Certifying the spin gap of a 10-site piece of the triangular lattice in the attractive Hubbard model

The sites, with one orbital each, lie on a triangular grid:

   1
 2   3   4   5
       6   7
 8   9  10

The 15 nearest-neighbour bonds are 1–2–3–4–5, 6–7, 8–9–10, 1–3, 3–6, 4–6, 4–7, 5–7, 6–9, 6–10 and 7–10. The Hamiltonian is H = −t Σ hᵢⱼ + U Σ nᵢ↑nᵢ↓, where hᵢⱼ = Σσ (c†ᵢσ cⱼσ + h.c.) hops along a bond. Here t = 1 and U = −4, so energies are in units of t.

For nine electrons in this finite lattice model, E(S) is the lowest energy with total spin S. Which spin lies lowest, and by how much?

Bounds are rounded outwards (lower ones down, upper ones up). Gaps and percentages come from the rounded numbers.

The one-electron levels are −3.5389, −1.9736, −1.4481, −0.3010, 0, 1 (twice), 1.5143, 1.6748 and 2.0725, so nine free electrons leave an open shell, with one in the orbital at 0. That level is spanned by |1⟩ + |2⟩ − |3⟩ − |4⟩ + |5⟩ − |6⟩ + |7⟩ + |10⟩. The table has the first four of the five possible spins.

S | multiplets | free electrons | E(S) ≤ (Lanczos vector)
1/2 | 27,720 | −14.52 | −24.942
3/2 | 19,800 | −13.22 | −21.893
5/2 | 4,950 | −10.77 | −17.113
7/2 | 440 | −7.29 | −10.639

The trial states suggest Δ = E(3/2) − E(1/2) ≈ 3.049, but a positive lower bound on Δ needs a lower bound on E(3/2) above −24.942. We minimize ⟨H⟩ over moments for which ⟨A†B⟩ is a positive semidefinite matrix, and verify the dual solution in interval arithmetic. The sector enters as ⟨A†Z⟩ = 0 for Z = Σnᵢ − 9 and the total Sᶻ − S and S⁺, which annihilate a multiplet's top state. Moments are averaged over the symmetry (1↔2). Rung 0 draws A and B from 1, cᵢσ, nᵢ, nᵢ↑nᵢ↓, cᵢ↑cᵢ↓ and the spins Sᵢ, and each later rung adds a family, all together with adjoints, spin-rotated images and i ↔ j.

rung | added | moments | seconds | E(1/2) ≥ | E(3/2) ≥ | Δ ≥ | Δ ≤
0 | – | 505 and 505 | 0.4 | −30.524 | −25.223 | −0.281 | 8.631
1 | nᵢ↓cᵢ↑ on the 10 sites | 725 and 725 | 0.8 | −26.014 | −22.980 | 1.962 | 4.121
2 | c†ⱼ↓cᵢ↑cᵢ↓ on the 15 bonds | 2046 and 2046 | 7.9 | −25.733 | −22.551 | 2.391 | 3.840
3 | nᵢcⱼ↑ on the 15 bonds | 4107 and 4107 | 41 | −25.326 | −22.205 | 2.737 | 3.433

Rung 1 is the first to prove Δ > 0, and the last bracket is 23% as wide as the expected gap. For the other spins, rung 0 without the condition on S⁺ gives E(S) ≥ −18.775 for all S ≥ 5/2. So the ground state is a doublet, and these bounds put every other spin at least 2.737 higher. The differences of each rung's two lower bounds, 3.034, 3.182 and 3.121 from rung 1 on, are only estimates. At rung 2, a rotation-invariant mixture with only ⟨S²⟩ ≥ 15/4 has 1047 moments and gives E(3/2) ≥ −26.430, a loss of 3.879. Keeping Sᶻ = 3/2 but dropping the condition on S⁺ gives −22.551, with no loss at these digits.

Some uncertified moments at rung 3, beside the symmetry-averaged trial states', are:

moment | S = 1/2, optimum | S = 1/2, trial | S = 3/2, optimum | S = 3/2, trial
⟨Sᶻ₁⟩ | 0.040 | 0.052 | 0.186 | 0.253
⟨Sᶻ₃⟩ | 0.064 | 0.073 | 0.125 | 0.133
⟨Sᶻ₄⟩ | 0.063 | 0.071 | 0.128 | 0.124
⟨Sᶻ₅⟩ | 0.054 | 0.055 | 0.159 | 0.140
⟨Sᶻ₆⟩ | 0.061 | 0.065 | 0.119 | 0.119
⟨Sᶻ₇⟩ | 0.051 | 0.044 | 0.146 | 0.117
⟨Sᶻ₈⟩ | 0.027 | 0.010 | 0.166 | 0.120
⟨Sᶻ₉⟩ | 0.039 | 0.019 | 0.141 | 0.095
⟨h₁₂⟩ | 1.165 | 1.224 | 0.864 | 0.662
⟨h₁₃⟩ | 0.857 | 0.891 | 0.841 | 0.850
⟨h₃₄⟩ | 0.798 | 0.759 | 0.741 | 0.734
⟨h₃₆⟩ | 0.752 | 0.725 | 0.713 | 0.669
⟨h₄₅⟩ | 0.876 | 0.944 | 0.870 | 0.872
⟨h₄₆⟩ | 0.710 | 0.704 | 0.708 | 0.755
⟨h₄₇⟩ | 0.708 | 0.721 | 0.691 | 0.698
⟨h₅₇⟩ | 0.945 | 0.988 | 0.868 | 0.990
electrons per orbital at −1.4481 | 1.817 | 1.810 | 1.765 | 1.817
electrons per orbital at −0.3010 | 1.579 | 1.771 | 1.087 | 0.978
electrons per orbital at 0.0000 | 1.039 | 0.960 | 1.022 | 1.031
electrons per orbital at 1.0000 | 0.249 | 0.207 | 0.541 | 0.574
electrons per orbital at 1.5143 | 0.126 | 0.119 | 0.098 | 0.071

For other values of U the first rungs give these lower bounds on Δ.

U | E(1/2) ≤ | E(3/2) ≤ | difference | rung 1 | rung 2
−8 | −38.454 | −32.531 | 5.923 | 4.066 | 4.752
−2 | −19.223 | −17.201 | 2.022 | 1.571 | 1.758
1 | −12.605 | −11.582 | 1.023 | 0.860 | 0.915
2 | −10.987 | −10.182 | 0.805 | 0.300 | 0.423
4 | −8.790 | −8.125 | 0.665 | −0.462 | −0.269
8 | −6.544 | −6.089 | 0.455 | −1.052 | −0.875
16 | −4.950 | −4.689 | 0.261 | −1.169 | −1.044